Ground state of a quantum tree with five Dirichlet ends

The wires are AB, DE, DG, EO, FO of length 1; FH, BO, DO of length 2; AC, BD, EF, AO of length 3. On each, the Hamiltonian is −d²/dx². At an end marked O, ψ = 0. At the vertices A to H, ψ is continuous and its outgoing slopes add up to zero. Bound the lowest level λ₁.

Bounds are rounded outwards (lower ones down, upper ones up), and the tabulated energies are rounded up. Gaps come from the printed bounds.

The total length is 23, and cutting AC, DG or FH would isolate a part from O, so rearrangement onto an interval with one free end gives λ₁ ≥ π²/2116 ≥ 0.00466.

The torsion function w solves −w″ = 1. Its vertex values, named after the vertices, obey Σ(own − neighbour's)/ℓ = Σℓ/2, summed over a vertex's wires, of lengths ℓ:

10A − 6B − 2C = 21
−6A + 11B − 2D = 18
−2A + 2C = 9
−2B + 17D − 6E − 6G = 21
−6D + 14E − 2F = 15
−2E + 11F − 3H = 18
−2D + 2G = 1
−F + H = 2

So (A, B, C, D, E, F, G, H) = (5895, 4850, 8604, 3572, 2524, 2437, 3873, 3641)/602.

wire | ℓ | w, with x from the first end | maximum | ∫w | ∫w²
AB | 1 | 5895/602 − 372x/301 − x²/2 | 9.792 at A | 9.008 | 81.39
AC | 3 | 5895/602 + 3x − x²/2 | 14.292 at C | 38.377 | 496.33
BD | 3 | 2425/301 + 477x/602 − x²/2 | 8.370 at x = 477/602 | 23.235 | 181.42
DE | 1 | 1786/301 − 747x/602 − x²/2 | 5.934 at D | 5.146 | 26.74
DG | 1 | 1786/301 + x − x²/2 | 6.434 at G | 6.267 | 39.30
EF | 3 | 1262/301 + 437x/301 − x²/2 | 5.247 at x = 437/301 | 14.611 | 71.51
FH | 2 | 2437/602 + 2x − x²/2 | 6.048 at H | 10.763 | 58.63
AO | 3 | 5895/602 − 531x/301 − x²/2 | 9.792 at A | 16.939 | 119.95
BO | 2 | 2425/301 − 1823x/602 − x²/2 | 8.056 at B | 8.723 | 48.91
DO | 2 | 1786/301 − 592x/301 − x²/2 | 5.934 at D | 6.600 | 27.69
EO | 1 | 1262/301 − 2223x/602 − x²/2 | 4.193 at E | 2.180 | 6.22
FO | 1 | 2437/602 − 1068x/301 − x²/2 | 4.048 at F | 2.107 | 5.81

For a positive function, the least value of −w″/w is a lower bound (Barta), so λ₁ ≥ 1/max w ≥ 0.06996. As a trial state, w gives λ₁ ≤ ∫w/∫w² ≈ 143.96/1163.9, at most 0.1237.

A bound on λ₂ comes from the trace of the Green function. Between vertices it is the inverse R of the conductance matrix, and 602R has the lower triangle

A: 789
B: 450 600
C: 789 450 2595
D: 108 144 108 468
E: 48 64 48 208 360
F: 12 16 12 52 90 474
G: 108 144 108 468 208 52 1070
H: 12 16 12 52 90 474 52 1678

Setting ψ = 0 at all vertices lowers no level, and reduces Σ1/λₙ by T = Σℓ(Rᵤᵤ + Rᵤᵥ + Rᵥᵥ)/3 = (1839 + 12519 + 3636 + 1036 + 2006 + 2772 + 5252 + 2367 + 1200 + 936 + 360 + 474)/1806 = 34397/1806. It leaves the lowest levels π²/9 and π²/9. So 1/λ₁ ≤ T + 9/π², or λ₁ ≥ 0.05010, and 1/λ₂ ≤ T + 18/π² − 1/0.1237, or λ₂ ≥ 0.0782. That fails to clear 0.1237.

Grounding one more vertex (ψ = 0 there) gives a lowest level of at most λ₂. The new torsion function peaks at 5.899 for A, 33/4 for B, 6.587 for C, 168/13 for D, 206/15 for E, 14.19 for F, 13.64 for G and 14.25 for H. With A grounded it has B = 650/263, C = 9/2, D = 1208/263, E = 946/263, F = 2051/526, G = 2679/526, H = 3103/526 and peaks at H, so Barta gives λ₂ ≥ 0.169.

With more digits, the energy of w is 143.957/1163.90 ≈ 0.123685, and its variance is 23/1163.90 − 0.123685² ≈ 0.004463. Temple's bound is 0.123685 − 0.004463/(0.169 − 0.123685), so λ₁ ≥ 0.0251, no better than Barta's 0.06996. Each further step solves −v″ = w and replaces w by v. The table gives its energy and variance, and Temple's bound both with λ₂ ≥ 0.169 and with λ₂ ≥ 0.229, which an exact count of levels proves.

step | upper | variance | lower, with 0.169 | with 0.229 | smaller gap/upper | time so far
1 | 0.1237 | 0.004463 | 0.0251 | 0.0813 | 34% | <1 ms
2 | 0.1091 | 0.000508 | 0.1006 | 0.1048 | 3.9% | 2 ms
3 | 0.105876 | 0.000108 | 0.10416 | 0.10499 | 0.84% | 4 ms
4 | 0.10520 | 2.3×10⁻⁵ | 0.10483 | 0.10501 | 0.18% | 7 ms

With the bound on λ₂ at 2.18 times the last energy, this converges slowly. On a wire of length ℓ, a solution of energy k² is fixed by its end values, which allows an exact count. The number of levels below k² is Σ⌊kℓ/π⌋ plus the number of negative Gaussian pivots of the vertex matrix with diagonal Σ cot kℓ and off-diagonals −1/sin kℓ.

Here every kℓ is below π, so only the pivots count.

k | pivots, A to H | count
0.324 | 4.34, 2.71, 0.062, 4.94, 4.64, 4.67, 0.060, 0.161 | 0
0.3241 | 4.34, 2.71, 0.061, 4.91, 4.63, 4.66, 0.037, −0.214 | 1

The count alone gives 0.104976 ≤ λ₁ ≤ 0.105041. The iteration's best lower bound is sharper, so in all 0.10501 ≤ λ₁ ≤ 0.105041.